Lu⁸⁺ with a weaker or stronger exclusion principle

The lutetium ion Lu⁸⁺ has 63 electrons and a fixed nucleus, with H = Σᵢ(−½∇ᵢ² − 71/rᵢ) + W (continuum, nonrelativistic, atomic units), where W sums 1/rᵢⱼ over 1953 pairs. Suppose that the electrons were fermions with g spin states: g = 2 is the real case, and g = 63 has the same lowest energy as bosons. Bound the lowest energy E(g) for g = 1, 2, 5, 6, 8 and 63.

Bounds on energies and on their ratios are rounded outwards (lower ones down, upper ones up). Gaps and percentages come from the printed numbers.

Without W, shell n holds gn² particles at −2520.5/n²:

g | shell populations | Σ 1/(2n²) | E(g) ≥
1 | 1, 4, 9, 16, 25, 8 | 47/18 | −13163
2 | 2, 8, 18, 32, 3 | 203/50 | −20467
5 | 5, 20, 38 | 64/9 | −35848
6 | 6, 24, 33 | 47/6 | −39488
8 | 8, 32, 23 | 167/18 | −46770
63 | 63 | 63/2 | −158792

Smearing the 63 electrons to Gaussians of width s lowers their repulsion, and their difference from a screening charge (charges q shaped like exp(−r²/a²)) has a positive Coulomb energy. Dropping that square gives Onsager's inequality W ≥ Σᵢu(rᵢ) − D, with u(r) = maxₛ[Σq erf(r/√(a² + s²))/r − 1/(√(2π)s)] and D = ΣΣqq′/√(π(a² + a′²)). That leaves independent electrons, whose lowest levels we add up. This holds for every g, with g(2l + 1) places in each level of −½∇² − 71/r + u.

For g = 1, (q, a) = (2.9, 0.042), (10.4, 0.14), (20.9, 0.38), (28, 0.95) gives D ≤ 3277.18 and, per electron, the lower bounds 1s −2297.31, 2s −440.12, 2p³ −432.92, 3s −130.47, 3p³ −126.23, 3d⁵ −117.85, 4s −42.93, 4p³ −40.62, 4d⁵ −36.10, 4f⁷ −29.63, 5s −14.45, 5p³ −13.29, 5d⁵ −11.05, 5f⁷ −7.94, 6s −5.59, 6p³ −5.09, 5g⁹ −4.22, 6d⁴ −4.19, so E(1) ≥ −5928.05 − 3277.18 ≥ −9206. Hartree–Fock for 1s 2s 2p³ 3s 3p³ 3d⁵ 4s 4p³ 4d⁵ 4f⁷ 5s 5p³ 5d⁵ 5f⁷ 5g⁸ 6s 6p³ 6d⁵ gives E(1) ≤ −9078.

For g = 2, (q, a) = (2, 0.022), (7.3, 0.068), (18.1, 0.18), (34.7, 0.52) gives D ≤ 5249.06 (the unrounded sum of self-energies near 72.5, 313, 726, 924 and cross terms near 231, 225, 150, 775, 545, 1288) and, per electron, the lower bounds 1s² −2175.41, 2s² −361.45, 2p⁶ −347.42, 3s² −85.87, 3p⁶ −79.16, 3d¹⁰ −66.30, 4s² −21.01, 4p⁶ −18.19, 4d¹⁰ −12.95, 5s² −6.85, 4f¹⁴ −6.12, 5p −5.96, so E(2) ≥ −8853.94 − 5249.06 ≥ −14103. Hartree–Fock for [Kr] 4d¹⁰ 4f¹² 5s² 5p³ gives E(2) ≤ −13833.

For g = 5, (q, a) = (3.9, 0.017), (15.8, 0.063), (22.9, 0.2), (20.2, 0.35) gives D ≤ 9524.76 and, per electron, the lower bounds 1s⁵ −1934.22, 2s⁵ −239.39, 2p¹⁵ −211.11, 3s⁵ −35.51, 3p¹⁵ −26.76, 3d¹⁸ −12.00, so E(5) ≥ −14829.65 − 9524.76 ≥ −24355. Hartree–Fock for 1s⁵ 2s⁵ 2p¹⁵ 3s⁵ 3p¹⁵ 3d¹⁸ gives E(5) ≤ −23743.

For g = 6, (q, a) = (4.5, 0.016), (19.2, 0.065), (16.8, 0.19), (22.3, 0.35) gives D ≤ 10385.05 and, per electron, the lower bounds 1s⁶ −1878.47, 2s⁶ −219.94, 2p¹⁸ −188.42, 3s⁶ −33.13, 3p¹⁸ −24.38, 3d⁹ −10.53, so E(6) ≥ −16714.41 − 10385.05 ≥ −27100. Hartree–Fock for 1s⁶ 2s⁶ 2p¹⁸ 3s⁶ 3p¹⁸ 3d⁹ gives E(6) ≤ −26398.

For g = 8, (q, a) = (3.9, 0.013), (5.8, 0.033), (27, 0.084), (25.7, 0.31) gives D ≤ 12602.99 and, per electron, the lower bounds 1s⁸ −1767.42, 2s⁸ −178.07, 2p²⁴ −141.28, 3s⁸ −26.52, 3p¹⁵ −18.35, so E(8) ≥ −19442.05 − 12602.99 ≥ −32046. Hartree–Fock for 1s⁸ 2s⁸ 2p²⁴ 3s⁸ 3p¹⁵ gives E(8) ≤ −31155.

For g = 63, (q, a) = (3, 0.0073), (17.2, 0.015), (30.4, 0.028), (12.3, 0.054) gives D ≤ 60226.00 (the unrounded sum of self-energies near 492, 7868, 13167, 1118 and cross terms near 3490, 3556, 764, 18574, 4259, 6936) and, per electron, the lower bounds 1s⁶³ −475.75, so E(63) ≥ −29972.25 − 60226.00 ≥ −90199. Hartree–Fock for 1s⁶³ gives E(63) ≤ −85751. By hand, 63 copies of exp(−ζr) with ζ = 71 − 5 × 62/16 = 51.625 give −63ζ²/2 ≤ −83951.

Each gap, split by evaluating the steps in the determinant, against its exchange and self-interaction energy X (uncertified):

g | gap | gap/upper bound's size | smearing loss | dropped square | the rest | X | gap/X
1 | 128 | 1.4% | 46 | 79 | 3 | 221 | 0.58
2 | 270 | 2.0% | 116 | 152 | 2 | 279 | 0.97
5 | 612 | 2.6% | 271 | 336 | 5 | 381 | 1.6
6 | 702 | 2.7% | 310 | 386 | 6 | 401 | 1.8
8 | 891 | 2.9% | 388 | 495 | 8 | 446 | 2.0
63 | 4448 | 5.2% | 1712 | 2695 | 41 | 953 | 4.7

Thomas–Fermi theory would make E proportional to g^(2/3), which ratios of the bounds can test.

g | (g/2)^(2/3) | E(g)/E(2), certified | that scaling is
1 | 0.630 | 0.643 to 0.666 | too small
5 | 1.842 | 1.683 to 1.761 | too large
6 | 2.080 | 1.871 to 1.960 | too large
8 | 2.520 | 2.209 to 2.317 | too large
63 | 9.974 | 6.080 to 6.521 | too large

So the exclusion principle costs Lu⁸⁺ between 71648 and 76366 hartree.